The occupation of π₆ in acetylacetone enol from energy bounds alone

Acetylacetone enol, C₅H₈O₂, has the SMILES C/C(O)=C/C(C)=O, whose order numbers its heavy atoms. Its heavy atoms are held planar, with these (x, y, z) in Å and their images under x → −x: C1 (0, −0.36, −2.53), C2 (0, 0.31, −1.19), O3 (0, 1.63, −1.25), C4 (0, −0.37, 0.01), C5 (0, 0.36, 1.26), C6 (0, −0.41, 2.57), O7 (0, 1.61, 1.29), H on C1 (0, −1.45, −2.43), H on C1 (−0.88, −0.05, −3.10), H on O3 (0, 1.95, −0.29), H on C6 (0, −1.49, 2.43), H on C6 (0.88, −0.12, 3.15). The other hydrogens lie on the outer bisectors, with C–H = 1.09 Å. π means odd in x. Ĥ is the Coulomb Hamiltonian of 10 π electrons (44 more are frozen) in 8 orbitals: π₁² π₂² π₃² π₄² π₅² of Hartree–Fock (RHF) in cc-pVDZ, and the lowest 3 of the 4 virtual π combinations closest to the STO-3G space. Its rounded integrals define a finite-basis problem, not the continuum one. Energies are in mEh, with totals counted from E(RHF) = −343.752 Eh. The Fock levels are π₁ −623 (26% on O3), π₂ −594 (34% each on C6 and H), π₃ −543 (40% on O3), π₄ −496 (47% on O7), π₅ −344 (56% on C4), π₆ 176 (37% on C2), π₇ 349 (31% on C4) and π₈ 635 (49% on H). Percentages are uncertified weights of orbitals on atoms (all H together) and, below, of vectors in excitations i → a of the RHF determinant (only the largest are listed).

ψ is the lowest of 1176 ¹A′ states (in Cs), and A is the occupation of π₆, the number of electrons in that orbital. Operators are projected on these states. Enclose ⟨A⟩ in ψ from the concavity of the lowest energy of Ĥ + λA, using a sharp floor under the second level and these trial states, found anew at each λ in fixed orbitals: configuration interaction truncated by excitation rank. Bounds are rounded outwards. Widths are taken from the printed bounds; other table entries, intermediate steps and diagnostics use unrounded values.

As exceptions, the worked example's bounds on ⟨A⟩, its δ, each λ* and ratios quoted in the text come from the printed numbers. The Ritz bound U is rounded up, and Temple's L down.

The RHF value is 0. A's spectrum lies between A₋ = 0 and A₊ = 2. With ψ as a trial state, the lowest ¹A′ level of Ĥ + λA obeys E₀(λ) ≤ E₀(0) + λ⟨A⟩. So ⟨A⟩ is enclosed by a Ritz bound U ≥ E₀(0) and Temple's L = E − σ²/(β − E) ≤ E₀(±λ), where E and σ are a trial state's mean energy and spread. β is the second level (at λ = 0, 87% π₅ → π₆) rounded down, and is proved by an untimed Cholesky factorization after lifting the lowest state. λ is in mEh.

CISDT (466 functions) has U = −41.72. At λ = 500, L = −29.995 − 34.086²/(441 + 29.995) ≈ −32.47, so ⟨A⟩ ≥ (−32.47 + 41.72)/500 ≈ 0.01. At λ = −100, L = −48.165 − 54.771²/(135 + 48.165) ≈ −64.55, so ⟨A⟩ ≤ (−41.72 + 64.55)/100 ≈ 0.23.
λ | E | σ | β | L | ⟨A⟩
−500 | −476.92 | 114 | −360 | −587.85 | ≤ 1.10
−200 | −62.75 | 71.7 | 36 | −114.81 | ≤ 0.37
−100 | −48.17 | 54.8 | 135 | −64.55 | ≤ 0.23
−50 | −44.47 | 50.4 | 185 | −55.54 | ≤ 0.28
−20 | −42.74 | 48.3 | 215 | −51.80 | ≤ 0.51
0 | −41.72 | 47.1 | 235 | −49.76 | –
100 | −37.78 | 42.6 | 336 | −42.64 | ≥ −0.01
200 | −35.03 | 39.5 | 423 | −38.44 | ≥ 0.01
500 | −29.99 | 34.1 | 441 | −32.47 | ≥ 0.01
1000 | −25.81 | 29.8 | 450 | −27.68 | ≥ 0.01
2000 | −22.09 | 26.3 | 456 | −23.54 | ≥ 0.00

Summed over excited states, the uncertified curvature −E₀″(0) is χ = 2×0.101²/279 (87% π₅ → π₆) + 2×0.0922²/378 (42% π₄ → π₆) + 2×0.0708²/733 (16% π₃ π₄ → π₆²) + 2×0.118²/1025 (10% π₂ π₄ → π₆²) + … ≈ 0.000253. If the uncertainty δ = U − L(0) = 8.04 and χ stayed constant, ±λ would give a width of 2δ/λ + χλ, which is least, 0.13, at λ* = √(16.08/0.000253) ≈ 250. At the two best λ, though, E − L is 2.5 and 16. Of the actual 0.22, rounding aside, about 73% comes from the errors of L, 21% from curvature and the rest from the error of U. Upper bounds E cannot replace L: doing so at λ = ±20 would claim [0.0462, 0.0508], and miss the true 0.0520.

For each trial space, trying round λ in a range set by λ*, the excitation gap and A's spread, and with the width in units of 0.0520, the distance from RHF's 0 to the uncertified true 0.0520:
trial | dimension | ms each | δ | λ* | best λ tried | lower | upper | width
RHF | 1 | <0.1 | 190 | 1200 | 2000, −100 | A₋ | A₊ | 38
CISD | 136 | 1 | 9.9 | 280 | 500, −100 | 0.01 | 0.27 | 5.0
CISDT | 466 | 9 | 8.0 | 250 | 500, −100 | 0.01 | 0.23 | 4.2
CISDTQ | 901 | 67 | 0.12 | 31 | 50, −20 | 0.044 | 0.062 | 0.35
CISDTQ5 | 1126 | 150 | 0.064 | 22 | ±20 | 0.046 | 0.059 | 0.25

From CISDT to CISDTQ5, δ shrinks 120-fold and the width 17-fold. The largest changes of occupation from RHF are π₁ −0.011, π₄ −0.027, π₅ −0.039, π₆ +0.052 and π₇ +0.033 (uncertified).

Varying C1–C2 (moving its two sides rigidly), with new orbitals, CISDTQ5 gives:
C1–C2 | RHF value | β − U | δ | λ | lower | upper
1.30 Å | 0 | 276 | 0.058 | ±20 | 0.044 | 0.056
1.50 Å | 0 | 278 | 0.064 | ±20 | 0.046 | 0.059
1.70 Å | 0 | 279 | 0.077 | ±20 | 0.047 | 0.061
1.80 Å | 0 | 279 | 0.079 | ±20 | 0.047 | 0.061